A spin glass with unequal bonds on the triangular lattice, repeating every 20 sites

The infinite triangular lattice consists of the integer points (x, y), with metric R² = x² + xy + y². Spins σ = ±1 have H = −Σ J σσ′, with bonds on the pairs at R² = 1. The couplings have periods (5,0) and (0,4). Counting x from 0 along each row, the rows y = 0 to 3 of a cell are abcde, fghij, klmno, pqrst. Two letters name a bond, which may cross into the next cell. Unless listed, J = 1.

Sample 1: J = −1 on ae, bg, bq, cr, kl, ns; J = −2 on cg, no; J = 2 on ab, ap, aq, ch, di, ds, ej, et, fk, gk, ko, lm, mn, pq, pt; J = −3 on de, jn; J = 3 on aj, cd, dt, im, nr, st.
Sample 2: J = −1 on ae, af, br, de, kp, mn, mr, ot, rs; J = −2 on ch, hi, ns; J = 2 on bc, dh, ej, fg, fo, hl, hm, in, jn, lp, pq; J = 3 on ab, aq, bg, cr, cs, jo, kt.
Sample 3: J = −1 on cg, gl, ko, mr, no, ns, pq; J = −2 on ij, kt; J = 2 on bg, ej, et, hi, hl, in, lp, st; J = −3 on bq, dt, lm; J = 3 on bf, br, cr, dh, ds, fg, fo, hm, kp, lq, mn, rs.
Sample 4: J = −1 on aq, bf, bq, cd, cs, di, ds, ej, im, in, jn, kl, lp, ns, pq, pt, qr; J = −2 on ap, bg, fj, gl, hi, jo, rs, st; J = 2 on cr, fg, gh, kt, lm; J = −3 on ei, hm, mr; J = 3 on cg, de, dh, dt, fo, hl, ij, ko, kp, mq, no, ot.

Bound each sample's ground-state energy per cell, E₀, over all configurations of the infinite lattice.

Per cell, E = −S + 2W, where S is the sum of the strengths |J|, and W is that sum over the broken (positive) terms. A loop with a negative product of J is frustrated: it must break a bond. If such loops are weighted so that those through each term add to at most its strength, their total weight is at most W. Those tried here repeat no letter, and loops must close in the infinite lattice.

Sample 1 has S = 93. Its shortest candidates have 3 terms (abq, aej, aep, bcr, bfg, bqr, cgh, crs, dei, det, gkl, ijn, klp, nrs), and the best weights give W ≥ 11. Breaking ae, bf, bq, cr, ei, et, gh, ij, kl, ns in every cell would pay for these, but gives abgf no break. Allowing up to 4, 5, 6, 7 terms (42, 96, 228, 626 candidates) gives 13, 13, 27/2, 14.
The certificate puts weight 2 on det; 1 on abq, aej, bfg, bcr, cgh, klp, nrs, cglh, ijnm, depts, eimnj, ajnidtp. So E₀ ≥ −93 + 2·14 = −65.
Setting σ = −1 only on a, b, e, f, g, j, k, o, s, t, and reversing all spins with each step of (0,4), breaks ae, bc, bg, bq, ei, et, gh, gl, ij, kp, pt, rs, so W = 14 and E₀ = −65. The shortest loops proved 79% of W.

Sample 2 has S = 88. Its shortest candidates have 3 terms (abf, aej, aep, afj, bcr, bqr, cdh, cgh, crs, dei, det, dhi, him, imn, klp, kot, kpt, mqr, nos, ost), and the best weights give W ≥ 13. Breaking ae, af, br, cd, cg, di, dt, im, ko, kp, os, qr, rs in every cell would pay for these, but gives bchg no break. Allowing up to 4, 5 terms (48, 106 candidates) gives 14, 15.
The certificate puts weight 1 on abf, aej, bcr, crs, cgh, dhi, imn, klp, kot, mqr, nos, crns, bchlg, dhiet, depts. So E₀ ≥ −88 + 2·15 = −58.
Setting σ = +1 on the whole cell breaks ae, af, br, ch, de, hi, kp, mn, mr, ns, ot, rs, so W = 15 and E₀ = −58. The shortest loops proved 87% of W. A ground state can break terms with spare strength only at zero density, and here these are ab, ap, aq, bg, bq, cd, cs, ej, fg, fj, fk, fo, gk, hl, hm, ij, in, jn, jo, kt, lm, lp, lq, pq.

Sample 3 has S = 100. Its shortest candidates have 3 terms (abq, apq, bcg, bqr, cgh, det, dst, eij, fko, ghl, gkl, hlm, ijn, jno, kpt, lmq, lpq, mnr, mqr, nrs), and the best weights give W ≥ 16. Breaking aq, cg, de, ei, fk, gk, hl, jn, mq, nr, pq, pt, qr, st in every cell would pay for these, but gives dsot no break. Allowing up to 4, 5 terms (48, 112 candidates) gives 18, 19.
The certificate puts weight 2 on dst, hlm; 1 on bqr, bcg, eij, fko, gkl, jno, kpt, lpq, lmq, nrs, afbq, dsot, deji, epkt, abqlp. So E₀ ≥ −100 + 2·19 = −62.
Setting σ = +1 only on e, j, o, r, s, and reversing all spins with each step of (5,0) or (0,4), breaks ap, aq, cg, de, ei, ep, gl, jn, ko, lm, nr, ot, pq, pt, qr, st, so W = 19 and E₀ = −62. The shortest loops proved 84% of W. Strength is spare on ae, aj, bf, bg, br, cd, ch, cr, cs, dh, et, fg, fj, fo, gh, hi, hm, im, in, kp, mn, mr, rs.

Sample 4 has S = 103. Its shortest candidates have 3 terms (abf, aej, aep, afj, apq, bcg, cdh, cds, ept, ghl, him, hlm, kpt, mnr, nos, ost), and the best weights give W ≥ 12. Breaking ae, af, aq, bc, cd, hl, im, mn, os, pt in every cell would pay for these, but gives abqp no break. Allowing up to 4, 5 terms (44, 102 candidates) gives 27/2, 14.
The certificate puts weight 2 on hlm; 1 on afj, apq, aep, bcg, cds, ghl, him, kpt, mnr, nos, bgcrq, bfgcr. So E₀ ≥ −103 + 2·14 = −75.
Setting σ = +1 only on i, j, l, m, q, s breaks aj, ap, bf, bg, cd, hl, im, mn, os, pt, so W = 14 and E₀ = −75. The shortest loops proved 86% of W.

All this took 0.4 s, with the cell's loops already listed.